Quantum Max Cut on a tree with 9 vertices, with weights

On 9 qubits, hᵢⱼ = (1 − SWAPᵢⱼ)/2 projects on a singlet. Bound the top eigenvalue λ of Σ w hᵢⱼ over the 8 edges:
w = 3 on 1–2, 2–3, 2–9
w = 1 on 2–4, 4–5, 5–6, 5–7, 8–9

Bounds are rounded outwards (lower ones down, upper ones up). Percentages come from the printed bounds, and the share of λ that the matching achieves is rounded down.

Any state's score bounds λ from below. A maximum cut, {1,3,4,6,7,9} | {2,5,8}, takes every edge, and scores 14/2 as a product state. Singlets on the matching 1–2, 4–5, 8–9 leave 1/4 on the other edges, and score 5 + 9/4 = 7.25.

From above, a star of d edges has Σh ≤ (d+1)/2, so the positive parts of 2⟨h⟩ − 1 form a fractional matching. Its dual, yᵢ + yⱼ ≥ w with y = 3 on {2} and 1 on {5,8} (0 elsewhere), gives λ ≤ (14 + 5)/2 = 9.5.

Squares of Hermitian operators are nonnegative, and expand by h² = h and {hᵢⱼ, hᵢₖ} = (hᵢⱼ + hᵢₖ − hⱼₖ)/2.
  (6 − 3(h₁₂ + h₂₃) − h₂₄ − 2h₂₉)² = 36 − 18(h₁₂ + h₂₃) − 7h₂₄ − 13h₂₉ − 4.5h₁₃ − 1.5(h₁₄ + h₃₄) − 3(h₁₉ + h₃₉) − h₄₉, weight 4
  (8 − 4(h₁₂ + h₂₃) − h₂₄ − 3h₂₉)² = 64 − 32(h₁₂ + h₂₃) − 9.5h₂₄ − 25.5h₂₉ − 8h₁₃ − 2(h₁₄ + h₃₄) − 6(h₁₉ + h₃₉) − 1.5h₄₉, weight 3
  (2 − (h₄₅ + h₅₆ + h₅₇))² = 4 − 2(h₄₅ + h₅₆ + h₅₇) − 0.5(h₄₆ + h₄₇ + h₆₇), weight 28
  (6 − 3h₂₉ − 5h₈₉)² = 36 − 19.5h₂₉ − 27.5h₈₉ − 7.5h₂₈, weight 2
The weighted sum is ≥ 0, with constant 4×36 + 3×64 + 28×4 + 2×36 = 520. Dropping non-edges, each coefficient of −h should reach 56w:
  1–2, 2–3: 4×18 + 3×32 = 168
  2–4: 4×7 + 3×9.5 = 56.5
  2–9: 4×13 + 3×25.5 + 2×19.5 = 167.5, short by 0.5
  4–5: 28×2 = 56
  5–6, 5–7: 28×2 = 56
  8–9: 2×27.5 = 55, short by 1
Since h ≤ 1, λ ≤ (520 + 1.5)/56 = 9.3125.

Diagonalization certifies 9.13228 ≤ λ ≤ 9.13229. Measured from the lower end, the stars are 4.0% off and these squares 2.0%. At level k of a hierarchy, a semidefinite program finds the best sum of squares of degree-k polynomials in Paulis or swaps:
  Pauli level 1 (23 moments): λ ≤ 14.0001, 53% off
  swap level 1 (190 moments): λ ≤ 9.1518, 0.21% off
  Pauli level 2 (190 moments, 0.1 s): λ ≤ 9.1407, 0.092% off
  swap level 1 plus products of two edges (261 moments): λ ≤ 9.13288, 0.0066% off

Uncertified ⟨h⟩ at swap level 1 (in brackets, the top eigenstate), for one edge of each symmetry class: 0.69 (0.69) on 1–2, 0.43 (0.42) on 2–4, 0.59 (0.59) on 2–9, 0.64 (0.63) on 4–5, 0.68 (0.68) on 5–6, 0.83 (0.83) on 8–9.

Total spin 9/2 scores 0. For each lower total spin S, the top eigenvalue, and its bound from swap level 1 with ⟨hS²⟩ = S(S+1)⟨h⟩ imposed:
  S = 7/2, irrep [8,1], dimension 9 − 1 = 8: 6.462; bound 6.463
  S = 5/2, irrep [7,2], dimension 36 − 9 = 27: 8.439; bound 8.458
  S = 3/2, irrep [6,3], dimension 84 − 36 = 48: 9.132; bound 9.149
  S = 1/2, irrep [5,4], dimension 126 − 84 = 42: 8.959; bound 9.003
Only S = 3/2 has a bound reaching λ.

By the printed squares alone, the matching achieves 7.25/9.3125 ≥ 77.8% of λ.